Certifying the spin gap of a 12-site piece of the triangular lattice in the Hubbard model

The sites, with one orbital each, lie on a triangular grid:

   1
 2   3       4
       5   6   7
 8   9      10
  11  12

The 16 nearest-neighbour bonds are 1–2–3, 5–6–7, 8–9, 11–12, 1–3, 3–5, 4–6, 4–7, 5–9, 6–10, 7–10, 8–11, 9–11 and 9–12. The Hamiltonian is H = −t Σ hᵢⱼ + U Σ nᵢ↑nᵢ↓, where hᵢⱼ = Σσ (c†ᵢσ cⱼσ + h.c.) hops along a bond. Here t = 1 and U = 2, so energies are in units of t.

For 11 electrons in this finite lattice model, E(S) is the lowest energy with total spin S. Which spin lies lowest, and by how much?

Bounds are rounded outwards (lower ones down, upper ones up). Gaps and percentages come from the rounded numbers.

The one-electron levels are −2.875, −2.562, −2.116, −0.630, 0 (twice), 1 (three times), 1.424, 1.562 and 2.197, so 11 free electrons leave an open shell, with three in the two orbitals at 0. That level is spanned by |4⟩ − |10⟩ and |8⟩ − |12⟩, which share no site. The table has the first four of the six possible spins.

S | multiplets | free electrons | E(S) ≤ (Lanczos vector)
1/2 | 339,768 | −16.37 | −11.848
3/2 | 283,140 | −15.37 | −11.479
5/2 | 94,380 | −13.74 | −10.365
7/2 | 13,728 | −10.62 | −8.189

The trial states suggest Δ = E(3/2) − E(1/2) ≈ 0.369, but a positive lower bound on Δ needs a lower bound on E(3/2) above −11.848. We minimize ⟨H⟩ over moments for which ⟨A†B⟩ is a positive semidefinite matrix, and verify the dual solution in interval arithmetic. The sector enters as ⟨A†Z⟩ = 0 for Z = Σnᵢ − 11 and the total Sᶻ − S and S⁺, which annihilate a multiplet's top state. Moments are averaged over the 16 permutations of the sites that preserve H. Rung 0 draws A and B from 1, cᵢσ, nᵢ, nᵢ↑nᵢ↓, cᵢ↑cᵢ↓ and the spins Sᵢ, and each later rung adds a family, all together with adjoints, spin-rotated images and i ↔ j.

rung | added | moments | seconds | E(1/2) ≥ | E(3/2) ≥ | Δ ≥ | Δ ≤
0 | – | 302 and 302 | 0.3 | −15.867 | −15.227 | −3.379 | 4.388
1 | nᵢ↓cᵢ↑ on the 12 sites | 430 and 430 | 0.4 | −12.793 | −12.180 | −0.332 | 1.314
2 | Sᶻᵢcⱼ↑ + S⁻ᵢcⱼ↓ on the 16 bonds | 1002 and 1002 | 2.5 | −12.242 | −11.704 | 0.144 | 0.763
3 | Sᶻᵢcₖ↑ + S⁻ᵢcₖ↓ on the 13 pairs i, k two bonds apart | 1809 and 1809 | 8.4 | −12.033 | −11.650 | 0.198 | 0.554
4 | c†c and cc on all 66 pairs (the D, Q and G conditions) | 4454 and 4454 | 144 | −11.953 | −11.565 | 0.283 | 0.474

Rung 2 is the first to prove Δ > 0, and the last bracket is 52% as wide as the expected gap. For the other spins, rung 1 without the condition on S⁺ gives E(S) ≥ −10.771 for all S ≥ 5/2. So the ground state is a doublet, and these bounds put every other spin at least 0.283 higher. The differences of each rung's two lower bounds, 0.613, 0.538, 0.383 and 0.388 from rung 1 on, are only estimates. At rung 3, a rotation-invariant mixture with only ⟨S²⟩ ≥ 15/4 has 860 moments and gives E(3/2) ≥ −12.055, a loss of 0.405. Keeping Sᶻ = 3/2 but dropping the condition on S⁺ gives −11.650, with no loss at these digits.

Some uncertified moments at rung 4, beside the symmetry-averaged trial states', are:

moment | S = 1/2, optimum | S = 1/2, trial | S = 3/2, optimum | S = 3/2, trial
⟨Sᶻ₁⟩ | 0.003 | 0.00006 | 0.078 | 0.036
⟨Sᶻ₃⟩ | 0.001 | −0.001 | 0.119 | 0.264
⟨Sᶻ₄⟩ | 0.134 | 0.138 | 0.267 | 0.271
⟨Sᶻ₅⟩ | 0.003 | 0.004 | 0.002 | −0.018
⟨Sᶻ₆⟩ | −0.007 | −0.008 | 0.046 | 0.041
⟨Sᶻ₇⟩ | −0.017 | −0.020 | 0.031 | 0.008
⟨h₁₂⟩ | 1.438 | 1.465 | 1.292 | 1.620
⟨h₁₃⟩ | 1.006 | 1.004 | 0.823 | 0.613
⟨h₃₅⟩ | 1.079 | 1.098 | 0.997 | 0.978
⟨h₄₆⟩ | 0.765 | 0.775 | 0.793 | 0.778
⟨h₄₇⟩ | 0.959 | 0.975 | 1.007 | 1.035
⟨h₅₆⟩ | 0.965 | 0.963 | 0.995 | 1.020
⟨h₆₇⟩ | 1.062 | 1.072 | 0.737 | 0.787
electrons per orbital at −0.630 | 1.897 | 1.926 | 1.884 | 1.914
electrons per orbital at 0.000 | 1.421 | 1.446 | 1.006 | 1.000
electrons per orbital at 1.000 | 0.044 | 0.029 | 0.369 | 0.365
electrons per orbital at 1.424 | 0.106 | 0.082 | 0.055 | 0.048
electrons per orbital at 1.562 | 0.101 | 0.082 | 0.046 | 0.037

For other values of U the first rungs give these lower bounds on Δ.

U | E(1/2) ≤ | E(3/2) ≤ | difference | rung 1 | rung 2 | rung 3
−8 | −46.654 | −41.112 | 5.542 | 3.494 | 3.988 | 4.186
−2 | −22.276 | −20.558 | 1.718 | 1.184 | 1.358 | 1.419
1 | −13.929 | −13.253 | 0.676 | 0.464 | 0.598 | 0.620
4 | −9.094 | −8.899 | 0.195 | −1.329 | −0.310 | −0.183
8 | −6.538 | −6.337 | 0.201 | −1.766 | −0.528 | −0.324
16 | −4.744 | −4.623 | 0.121 | −1.725 | −0.586 | −0.378